Do the charges −1, −0.95 and 1.1 bind at masses 1, 1 and 0.1?

In the 3D continuum (ħ = 1), three particles with masses 1, 1 and 0.1 and charges −1, −0.95 and 1.1 have
H = p₁²/2 + p₂²/2 + 5p₃² + 0.95/r₁₂ − 1.1/r₁₃ − 1.045/r₂₃.
E is the bottom of the spectrum at zero total momentum, with no exchange symmetry imposed.

Final and intermediate bounds are rounded outwards (lower ones down, upper ones up), with their coefficients rounded in the safe direction. Percentages come from the printed numbers.

1. The threshold. The atom 13 has reduced mass 1/11 and energy −0.055 and the atom 23 has reduced mass 1/11 and energy −0.0496375, so binding means E < −0.055. Far away, particle 2 feels −0.095/r, which guarantees some binding but not how much.

2. One exponential. Any state's mean energy bounds E from above. Put r₁₂ = x + y, r₁₃ = x + z, r₂₃ = y + z, with volume r₁₂r₁₃r₂₃ dx dy dz. For the weight exp(−αx − βy − γz), let Π = αβγ. In units of 1/Π³, the overlap (the integral of 1) is 2(α + β + γ)(αβ + αγ + βγ) − 4Π, and the integral of 1/r₁₂ is 2α²β² + (α + β + γ)Π. By parts, ψ = e^(−F) has ⟨p²⟩ = ⟨∇²F⟩/2. Between two exponentials with exponents a, b and a′, b′ at a particle, its p² gives (a + b)(a′ + b′) − (ab′ + a′b)(1 − cos θ), with θ the angle there, and the integral of 1 − cos θ₁ is 4α²(β + γ). Take ψ = exp(−r₁₂/2 − 4r₁₃ − r₂₃).
ψ² has (α, β, γ) = (9, 3, 10), Π = 270 and overlap 2·22·147 − 4·270 = 5388. 1/r₁₂ gives 2·27² + 5940 = 7398, 1/r₁₃ gives 2·90² + 5940 = 22140 and 1/r₂₃ gives 2·30² + 5940 = 7740.
Then p₁² gives (1/2)·7398 + 4·22140 = 92259, p₂² gives (1/2)·7398 + 7740 = 11439 and p₃² gives 4·22140 + 7740 = 96300. The kinetic energy is (1/2)·92259 + (1/2)·11439 + 5·96300 = 533349 and the net attraction is −0.95·7398 + 1.1·22140 + 1.045·7740 = 25414.2.
Multiplying the exponents by λ gives ⟨H⟩ ≤ 98.9884λ² − 4.71681λ. At λ ≈ 0.02383, E ≤ −4.71681²/(4·98.9884) ≤ −0.056189. That is 2.2% below −0.055.

3. Two exponentials. Take ψ = φ + 2χ/3, with φ = exp(−r₁₂ − 8r₁₃ − 2r₂₃) and χ = exp(−r₁₂ − 2r₁₃ − 8r₂₃).
φ² has (α, β, γ) = (18, 6, 20), Π = 2160 and overlap 2·44·588 − 4·2160 = 43104. 1/r₁₂ gives 2·108² + 95040 = 118368, 1/r₁₃ gives 2·360² + 95040 = 354240 and 1/r₂₃ gives 2·120² + 95040 = 123840.
Then p₁² gives 118368 + 8·354240 = 2952288, p₂² gives 118368 + 2·123840 = 366048 and p₃² gives 8·354240 + 2·123840 = 3081600. The kinetic energy is (1/2)·2952288 + (1/2)·366048 + 5·3081600 = 17067168 and the net attraction is −0.95·118368 + 1.1·354240 + 1.045·123840 = 406627.2.
φχ has (α, β, γ) = (12, 12, 20), Π = 2880 and overlap 2·44·624 − 4·2880 = 43392. 1/r₁₂ gives 2·144² + 126720 = 168192, 1/r₁₃ gives 2·240² + 126720 = 241920 and 1/r₂₃ gives 2·240² + 126720 = 241920. The three 1 − cos θ give 18432, 18432 and 38400.
Then p₁² gives 27·43392 − 10·18432 = 987264, p₂² gives 27·43392 − 10·18432 = 987264 and p₃² gives 100·43392 − 68·38400 = 1728000. The kinetic energy is (1/2)·987264 + (1/2)·987264 + 5·1728000 = 9627264 and the net attraction is −0.95·168192 + 1.1·241920 + 1.045·241920 = 359136.
χ² has (α, β, γ) = (6, 18, 20), Π = 2160 and overlap 2·44·588 − 4·2160 = 43104. 1/r₁₂ gives 2·108² + 95040 = 118368, 1/r₁₃ gives 2·120² + 95040 = 123840 and 1/r₂₃ gives 2·360² + 95040 = 354240.
Then p₁² gives 118368 + 2·123840 = 366048, p₂² gives 118368 + 8·354240 = 2952288 and p₃² gives 2·123840 + 8·354240 = 3081600. The kinetic energy is (1/2)·366048 + (1/2)·2952288 + 5·3081600 = 17067168 and the net attraction is −0.95·118368 + 1.1·123840 + 1.045·354240 = 393955.2.
Relative to φ², the other two have the weights (4/3)·(3/4)³ = 9/16 and (4/9)·1³ = 4/9. The sums are about 86669.3 for the norm, 30067900 for the kinetic energy and 783732 for the attraction.
Multiplying the exponents by λ gives ⟨H⟩ ≤ 346.927λ² − 9.04278λ. At λ ≈ 0.01303, E ≤ −9.04278²/(4·346.927) ≤ −0.058925.

Result: E ≤ −0.058925. The system is bound by at least 0.058925 − 0.055 = 0.003925, or about 7.1% of the atom's binding energy. A large basis gives −0.062944 (uncertified), so the proof finds about 49% of the binding.
Step 3's state has ⟨1/r₁₂⟩ ≤ 0.0400, ⟨1/r₁₃⟩ ≈ 0.0820 and ⟨1/r₂₃⟩ ≈ 0.0627. So it stays below −0.055 while the coefficient of 1/r₁₂ is under 0.95 + 0.003925/0.0400 ≥ 1.048.

Second case. Three particles with masses 1, 1 and 0.1 and charges −1, −1.1 and 1.1 have
H = p₁²/2 + p₂²/2 + 5p₃² + 1.1/r₁₂ − 1.1/r₁₃ − 1.21/r₂₃.

1. The threshold. The atom 13 has reduced mass 1/11 and energy −0.055 and the atom 23 has reduced mass 1/11 and energy −0.06655, so binding means E < −0.06655.

2. One exponential. Take ψ = exp(−r₁₂/2 − 13r₂₃/2).
ψ² has (α, β, γ) = (1, 14, 13), Π = 182 and overlap 2·28·209 − 4·182 = 10976. 1/r₁₂ gives 2·14² + 5096 = 5488, 1/r₁₃ gives 2·13² + 5096 = 5434 and 1/r₂₃ gives 2·182² + 5096 = 71344.
Then p₁² gives (1/2)·5488 = 2744, p₂² gives (1/2)·5488 + (13/2)·71344 = 466480 and p₃² gives (13/2)·71344 = 463736. The kinetic energy is (1/2)·2744 + (1/2)·466480 + 5·463736 = 2553292 and the net attraction is −1.1·5488 + 1.1·5434 + 1.21·71344 = 86266.84.
Multiplying the exponents by λ gives ⟨H⟩ ≤ 232.63λ² − 7.8595λ. At λ ≈ 0.01689, E ≤ −7.8595²/(4·232.63) ≤ −0.06638. That is 0.26% above −0.06655.

3. Two exponentials. Take ψ = φ + χ, with φ = exp(−r₁₂ − r₁₃ − 9r₂₃) and χ = exp(−9r₁₃ − 4r₂₃).
φ² has (α, β, γ) = (4, 20, 20), Π = 1600 and overlap 2·44·560 − 4·1600 = 42880. 1/r₁₂ gives 2·80² + 70400 = 83200, 1/r₁₃ gives 2·80² + 70400 = 83200 and 1/r₂₃ gives 2·400² + 70400 = 390400.
Then p₁² gives 83200 + 83200 = 166400, p₂² gives 83200 + 9·390400 = 3596800 and p₃² gives 83200 + 9·390400 = 3596800. The kinetic energy is (1/2)·166400 + (1/2)·3596800 + 5·3596800 = 19865600 and the net attraction is −1.1·83200 + 1.1·83200 + 1.21·390400 = 472384.
φχ has (α, β, γ) = (11, 14, 23), Π = 3542 and overlap 2·48·729 − 4·3542 = 55816. 1/r₁₂ gives 2·154² + 170016 = 217448, 1/r₁₃ gives 2·253² + 170016 = 298034 and 1/r₂₃ gives 2·322² + 170016 = 377384. The three 1 − cos θ give 17908, 26656 and 52900.
Then p₁² gives 18·55816 − 9·17908 = 843516, p₂² gives 40·55816 − 4·26656 = 2126016 and p₃² gives 130·55816 − 85·52900 = 2759580. The kinetic energy is (1/2)·843516 + (1/2)·2126016 + 5·2759580 = 15282666 and the net attraction is −1.1·217448 + 1.1·298034 + 1.21·377384 = 545279.24.
χ² has (α, β, γ) = (18, 8, 26), Π = 3744 and overlap 2·52·820 − 4·3744 = 70304. 1/r₁₂ gives 2·144² + 194688 = 236160, 1/r₁₃ gives 2·468² + 194688 = 632736 and 1/r₂₃ gives 2·208² + 194688 = 281216.
Then p₁² gives 9·632736 = 5694624, p₂² gives 4·281216 = 1124864 and p₃² gives 9·632736 + 4·281216 = 6819488. The kinetic energy is (1/2)·5694624 + (1/2)·1124864 + 5·6819488 = 37507184 and the net attraction is −1.1·236160 + 1.1·632736 + 1.21·281216 = 776504.96.
Relative to φ², the other two have the weights 2·(800/1771)³ ≈ 0.1843505 and (50/117)³ ≈ 0.07804632. The sums are about 58656.7 for the norm, 25610300 for the kinetic energy and 633510 for the attraction.
Multiplying the exponents by λ gives ⟨H⟩ ≤ 436.62λ² − 10.800λ. At λ ≈ 0.01237, E ≤ −10.800²/(4·436.62) = −486/7277 ≤ −0.06678.

Result: E ≤ −0.06678. The system is bound by at least 0.06678 − 0.06655 = 0.00023, or about 0.35% of the atom's binding energy, which step 2's state missed. A large basis gives −0.07002 (uncertified), so the proof finds about 6.6% of the binding.
Step 3's state has ⟨1/r₁₂⟩ ≤ 0.0299, ⟨1/r₁₃⟩ ≈ 0.0395 and ⟨1/r₂₃⟩ ≈ 0.102. So it stays below −0.06655 while the coefficient of 1/r₁₂ is under 1.1 + 0.00023/0.0299 ≥ 1.1076.